Three bosons in a harmonic trap with a barrier, in one dimension

Three bosons (ħ = m = 1) move in the continuum on the whole line, in the potential v(x) = 0.25x² + exp(−x²). They have the Gaussian repulsion w(r) = 4 exp(−r²). E is the lowest level, and E′ the second level.

Bounds, including those on v, orbital energies and Onsager's cost, are rounded outwards (lower ones down, upper ones up). Gaps come from the printed numbers.

Cutting the line at ±7 with Neumann conditions can only lower E, and v ≥ 12.250 outside. With one, two or three particles out there, their repulsion dropped and the rest bounded as below, the energy is at least 2.379 + 12.250 = 14.629, 0.926 + 2 × 12.250 = 25.426 or 3 × 12.250 = 36.750. So a lower bound for |x| < 7 holds on the whole line, up to 14.629.

Inside the cuts, orbitals 1 to 5 have energies of at least 0.926, 1.295, 2.020, 2.658, 3.351. Dropping w gives E ≥ 3 × 0.926 = 2.778.

Onsager: w is positive definite, so the three particles with countercharges 0.7, 0.9 and 0.7 at −2, 0 and 2 have energy ≥ 0, self-terms included. In place of their repulsion, v gains 0.7w(|x + 2|) + 0.9w(|x|) + 0.7w(|x − 2|), at a cost of ½(3 + 0.7² + 0.9² + 0.7²)w(0) + 1.26w(2) + 0.49w(4) ≤ 9.673. The new levels inside the cuts give E ≥ 3 × 3.608 − 9.673 = 1.151, worse than dropping w.

A preliminary trial state gives E ≤ 4.97. Bazley's inequality w ≥ P[P(w + c)⁻¹P]⁻¹P − c holds for any projection P and shift c > 0. If P keeps the orbital products with energy under the cutoff 4.97 + 3c, all others stay at or above 4.97, and a finite matrix gives the bound. Projected singly, the pairs in the orbitals (1,1,1), even or odd under exchange, would trade means for harmonic means:
pair | number | ⟨w⟩ | 1/⟨1/(w + 0.1)⟩ − 0.1
(1,1) even | 3 | 1.565 | 0.251
First order is about 2.778 + 3 × 1.565 ≈ 7.473. The cutoff 5.27 keeps twelve states and gives 4.553. The best trial state's main configurations in the first eight orbitals have these uncertified weights.
orbitals | energy | in that matrix's lowest state | in the best trial state
(1,1,1) | 3 × 0.926 = 2.778 | 0.4153 | 0.3062
(1,1,3) | 2 × 0.926 + 2.020 = 3.872 | 0.2966 | 0.2577
(1,2,2) | 0.926 + 2 × 1.295 = 3.516 | 0.2652 | 0.1960
(2,3,4) | 1.295 + 2.020 + 2.658 = 5.973 | left out | 0.0443
(2,2,5) | 2 × 1.295 + 3.351 = 5.941 | left out | 0.0408
(1,2,4) | 0.926 + 1.295 + 2.658 = 4.879 | 0.0106 | 0.0401
(3,3,3) | 3 × 2.020 = 6.060 | left out | 0.0381
all others | – | 0.0123 | 0.0768

Rayleigh–Ritz with walls at ±7 gives upper bounds, and gaps are relative to w's effect, 2.19.
c | cutoff | Neumann states | lower | upper | gap | time
0.1 | 5.27 | 12 | 4.55 | 5.48 | 42% | 30 ms
0.7 | 7.07 | 30 | 4.943 | 4.982 | 1.8% | 40 ms
1.5 | 9.47 | 76 | 4.9629 | 4.9689 | 0.27% | 30 ms
3 | 13.97 | 236 | 4.9655 | 4.9683 | 0.13% | 60 ms
7 | 25.97 | 1365 | 4.967296 | 4.967327 | 0.0014% | 1.0 s
At the fixed cutoff 13.97, c = 0.15 gives 4.9569, c = 1.5 gives 4.9640, c = 3 gives 4.9655 and c = 3.3 gives only the omitted states' 13.97 − 3 × 3.3 = 4.07. Altogether 4.967296 ≤ E ≤ 4.967327.

The same method encloses the other states.
state | bound without w (inside the cuts) | main orbitals and weight | lower | upper | minus E
second level | 3.147 | (2,2,2), 31% | 5.585006 | 5.585038 | [0.617679, 0.617742]
third level | 3.516 | (1,1,5), 22% | 6.245752 | 6.245788 | [1.278425, 1.278492]

Other repulsions give:
w | E | E′ − E
0.4 exp(−r²) | [3.19159, 3.19160] | [0.46940, 0.46942]
exp(−r²) | [3.66197, 3.66199] | [0.54884, 0.54888]
2 exp(−r²) | [4.23968, 4.23973] | [0.59453, 0.59462]
6 exp(−r²) | [5.3709, 5.3773] | [0.6010, 0.6138]